The 3dδ level of NHe⁸⁺ at R = 2 bohr

An electron in ℝ³ has H = −½Δ − 7/r_A − 2/r_B in atomic units, with A and B fixed 2 apart. In ξ = (r_A+r_B)/2 and η = (r_B−r_A)/2, 3dδ has axial angular momentum m = 2, no node in ξ and no node in η. We enclose the 3dδ eigenvalue E.

Bounds are rounded outwards (lower ones down, upper ones up). Gaps and percentages come from the printed numbers, unless stated otherwise.

At R = 0 the level is the 3d state of charge 9, at −9/2. At large R, 3dδ becomes A's n = 3 parabolic state with n₁ = 0, n₂ = 0, at −49/18.

With E = −(1/2)p², 2r_Ar_B(H−E) splits into
X = −∂(ξ²−1)∂ + 4/(ξ²−1) + p²(ξ²−1) − 18ξ on ξ > 1 and Y = −∂(1−η²)∂ + 4/(1−η²) + p²(1−η²) − 10η on |η| < 1.
Let α be X's lowest eigenvalue, and β Y's lowest. Both grow with p, and they cancel at the p of 3dδ. So any p and λ with α ≥ λ ≥ −β prove E ≥ −(1/2)p², and the reverse inequalities prove the reverse.

For a lower bound take p = 2.69 and λ = −9.15, and put ν = 18/2p = 900/269 and x = 5.38(ξ−1). Expand in Laguerre functions, f = x e^(−x/2) Σ cₖLₖ⁽²⁾(x), whose squared norms go as the binomials C(k+2,2). X is the diagonal 10.76(k+3/2) − ν(ν−1) − 18, plus D†D with D = x d/dx + x/2 − 631/269, minus 10.76/(x+10.76). D†D is a sum of squares that link neighbouring k. The last term is −1 plus more squares, since f²x/(x+10.76) is the minimum of (f−d)² + xd²/10.76 over a second series d with coefficients dₖ. Dropping the squares that reach k ≥ 2 can only lower X + 9.15. It leaves a diagonal tail ≥ 19.9 and this form, exact in the proof and rounded here:
−1.558c₀² + 27.61c₁² + (1.346c₀ + 3c₁)² + (c₀ − d₀)² + 3(c₁ − d₁)² + 0.2788(d₀ − d₁)².
Gaussian elimination, here and below on the exact form, gives the pivots 1.28 (d₀), 0.471 (c₀), 3.12 (d₁), 4.58 (c₁). Each negative one counts an eigenvalue under λ, and with no negative pivot, α ≥ −9.15.

On series Σ (2l+1)uₗPₗ⁽²⁾(η) of associated Legendre functions, Y − 9.15 has the form Σ C(l+2,4)[(2l+1)(l²+l−19.15)uₗ² + 10(l+3)(uₗ−uₗ₊₁)² + 7.2361(l+3)(l+4)(uₗ−uₗ₊₂)²/(2l+3)]. Dropping the squares that reach l ≥ 8 leaves a tail ≥ 52.85 and this symmetric 6×6 band matrix:
l | diagonal | to l+1 | to l+2 | pivot
2 | 15.26 | −50 | −31.01 | 15.3
3 | 268.6 | −300 | −168.8 | 105
4 | 2048 | −1050 | −552.6 | 446
5 | 9599 | −2800 | −1403 | 2871
6 | 30446 | −6300 | – | 21393
7 | 77349 | – | – | 73130
With no negative pivot, β ≥ 9.15 and E ≥ −(1/2)(2.69)² ≥ −3.619.

For an upper bound keep every square, but set the coefficients with k ≥ 2 or l ≥ 8 to zero, which can only raise α and β. At p = 2.67, λ = −9.2 and ν = 300/89, X + 9.2 gives
−1.771c₀² + 26.73c₁² + (1.371c₀ + 3c₁)² + 3(0.3708c₁)² + (c₀ − d₀)² + 3(c₁ − d₁)² + 0.2809(d₀ − d₁)² + 1.124d₁²,
which is about −2.1 at (d₀, c₀, d₁, c₁) = (5, 7, 0, −1), so α < −9.2. Y − 9.2 gives Σ C(l+2,4)[(2l+1)(l²+l−19.2)uₗ² + 10(l+3)(uₗ−uₗ₊₁)² + 7.1289(l+3)(l+4)(uₗ−uₗ₊₂)²/(2l+3)], which is about −4474 at (u₂, u₃, u₄, u₅, u₆, u₇) = (100, 27, 6, 1, 0, 0). So β < 9.2 and E < −3.564.

Keeping N Laguerre and L Legendre terms, and tuning p, gives these bounds on E. The spreads are the distances between the two bounds on α, and on β, at the true p.
N | L | α spread | β spread | lower | upper | gap/(−E) | time
0 | 0 | – | – | −8.96 | none | – | 6 ms
2 | 2 | 0.005 | 9 | −6.51 | −3.44 | 85% | 7 ms
2 | 4 | 0.005 | 0.5 | −3.70 | −3.59 | 3.1% | 6 ms
2 | 6 | 0.005 | 0.002 | −3.5992 | −3.5978 | 0.039% | 6 ms
3 | 8 | 2×10⁻⁵ | 3×10⁻⁶ | −3.5981020 | −3.5980979 | 0.00011% | 8 ms
4 | 10 | 3×10⁻⁷ | 1×10⁻⁹ | −3.598098885 | −3.598098822 | 1.8×10⁻⁶% | 9 ms
The first row, with no squares, solves 6p + 9/p − 81/p² = 23. With long cuts but one whole group of squares omitted, the bound is −5.22 without p²(1−η²) (45% too low), −5.04 without 10(1−η) (40% too low), −3.84 without D†D (6.7% too low) and −3.644 without the differences of the dₖ (1.3% too low).

Uncertified, the eigenfunctions of X and Y for 3dδ have ⟨ξ⟩ = 1.685, ⟨ξ²⟩ = 2.987, ⟨η⟩ = 0.470 and ⟨η²⟩ = 0.304. So ⟨1/r_A⟩ = (1.685 + 0.470)/(2.987 − 0.304) = 0.803, ⟨1/r_B⟩ = (1.685 − 0.470)/(2.987 − 0.304) = 0.453. Their unrounded values give ⟨−½Δ⟩ = 2.93 and, by the virial theorem, dE/dR = 0.33.

Going through the components of 3d, cuts that reach a gap of 0.01% before rounding give:
level | ξ, η nodes | p | N | L | E
3dσ | 0, 2 | 3.3 | 3 | 9 | [−5.4353, −5.4351]
3dπ | 0, 1 | 2.8 | 3 | 8 | [−3.9373, −3.9371]
3dδ | 0, 0 | 2.7 | 3 | 7 | [−3.5982, −3.5980]
This proves 3dσ < 3dπ < 3dδ.